Sum-rule bounds on the π polarizability of the pentadienyl cation

The pentadienyl cation, C₅H₇⁺, is the planar all-trans zigzag CH₂–CH–CH–CH–CH₂, numbered 1 to 5 in that order. Its chain bonds lie in the yz plane at ±30° to +y, with the even atoms towards +z, and all its angles are 120°. Its bonds, and their symmetric copies, are C1–C2 = 1.37, C2–C3 = 1.42 and C–H = 1.09 Å. Ĥ is the Coulomb Hamiltonian of 4 π electrons (32 more are frozen) in 5 orbitals: π₁² π₂² of Hartree–Fock (RHF) in cc-pVDZ, and the 3 virtual π combinations closest to the STO-3G space. Its rounded integrals define a finite-basis problem, not the continuum one. Energies are in Eh, with totals counted from E(RHF) = −193.129 Eh. The Fock levels are π₁ −0.658 (28% on C3), π₂ −0.553 (28% each on C2 and C4), π₃ −0.128 (42% on C3), π₄ 0.069 (28% each on C1 and C5) and π₅ 0.182 (30% on C3). Percentages are uncertified weights of orbitals on atoms and, below, of vectors in excitations i → a of the RHF determinant (only the largest are listed).

ψ is the lowest of 28 ¹A₁ states (in C₂v). An excited state n, at ω above it, has strength s = |⟨n|Y|ψ⟩|², where Y sums the electrons' coordinates. Bound α_yy = 2Σs/ω, and likewise α_zz, in atomic units, from the sums m_k = Σsωᵏ, which are expectation values in ψ, and a sharp floor under ω. Bounds are rounded outwards. Widths are taken from the printed bounds; other table entries, intermediate steps and diagnostics use unrounded values.

Y takes ψ into 22 excited ¹B₂ states, as 89% π₂ → π₃. The lowest (84% π₂ → π₃) has ω ≥ Δ = 0.217. Both ψ and Δ come from an untimed diagonalization, and are then verified. The sums are m₀ = 8.65474, m₁ = 2.02834, m₂ = 0.536719 and m₃ = 0.183216. Putting every ω at Δ gives Unsöld's α_yy ≤ 2m₀/Δ = 17.309/0.217 ≈ 79.8. The mean is a₁ = m₁/m₀ = 0.23436, so by convexity α_yy ≥ 17.309/0.23436 ≈ 73.8. With the variance b₁² = m₂/m₀ − a₁² ≈ 0.007089, the worst case is a 2×2 matrix with elements a₁, b₁ and a* that has one level at Δ. That needs a* = 0.217 + 0.007089/(0.23436 − 0.217) ≈ 0.625, so α_yy ≤ 17.309/(0.23436 − 0.007089/0.6253) ≈ 77.7. From m₃ the true element is a₂ ≈ 0.7017, and 17.309/(0.23436 − 0.007089/0.7017) ≈ 77.18 is a lower bound again. In general the sums through m_2k fix k Lanczos steps, and α_yy = 2m₀/(a₁ − b₁²/(a₂ − b₂²/…)). As the derivatives of 1/ω alternate in sign, this is too low when cut off after a_k (Gauss), and too high when closed by the a* that puts a pole at Δ (Radau):
k | a_k | b_k | a* | α_yy ≥ | ≤ | width/middle
1 | 0.2344 | 0.08420 | 0.6253 | 73.8 | 77.7 | 5.1%
2 | 0.7017 | 0.1835 | 0.6578 | 77.18 | 77.46 | 0.36%
3 | 0.9043 | 0.3648 | 0.7569 | 77.380 | 77.432 | 0.067%
4 | 1.020 | 0.3456 | 0.6703 | 77.4157 | 77.4250 | 0.012%

The 4 steps take 0.3 ms. At k = 2, Gauss puts the rounded strengths 8.398 at 0.220 and 0.256 at 0.716, and Radau 8.244 at 0.217, 0.325 at 0.506 and 0.086 at 0.871. The uncertified spectrum's main lines are 8.25 at 0.217 (84% π₂ → π₃), 0.184 at 0.428 (40% π₁ → π₄) and 0.130 at 0.645 (29% π₂ → π₅). Radau's pole at Δ gives 98% of its bound, and the real level 98% of α_yy. The upper side has 14% of the unrounded slack. The oscillator strengths sum to 2m₁ = 4.06, against 4 active electrons.

Z takes ψ into 27 excited ¹A₁ states, as 53% π₁ → π₅ and 40% π₂ → π₄. The lowest (49% π₁ → π₃) has ω ≥ Δ = 0.265. Here m₀ = 1.381, so α_zz ≤ 2.763/0.265 ≈ 10.5, and then:
k | a_k | b_k | a* | α_zz ≥ | ≤ | width/middle
1 | 0.5016 | 0.1351 | 0.3422 | 5.50 | 6.17 | 11%
2 | 0.6115 | 0.2101 | 0.4289 | 5.856 | 5.933 | 1.3%
3 | 0.7244 | 0.3926 | 0.7869 | 5.897 | 5.916 | 0.32%
4 | 0.9773 | 0.3292 | 0.8339 | 5.9110 | 5.9139 | 0.049%

By each table's last row, the difference α_yy − α_zz lies in [71.5018, 71.5140], and its sign is settled at k = 1. At a frequency ν < 0.217, 2/ω becomes 1/(ω − ν) + 1/(ω + ν). At k = 4, the ν² coefficient of α_yy lies in [1613.1, 1615.2], and α_yy(ν) in:
ν | k = 1 | k = 2 | k = 4
0.065 | [80.0, 85.2] | [84.53, 84.98] | [84.898, 84.919]
0.13 | [106, 121] | [118.4, 120.1] | [119.80, 119.94]
0.2 | [271, 510] | [448, 507] | [494.9, 504.6]

Changing C2–C3 from 1.42 Å, with new orbitals:
C2–C3 | Δ | m₀ | a₁ | b₁ | α_yy at k = 1 | at k = 4
1.20 Å | 0.233 | 8.814 | 0.2417 | 0.0677 | [72.9, 74.9] | [74.7217, 74.7258]
1.60 Å | 0.207 | 7.902 | 0.2448 | 0.107 | [64.5, 71.1] | [70.690, 70.702]
1.70 Å | 0.209 | 7.122 | 0.2625 | 0.118 | [54.2, 61.2] | [60.781, 60.793]

So α_yy is higher at 1.42 Å than at any other value shown.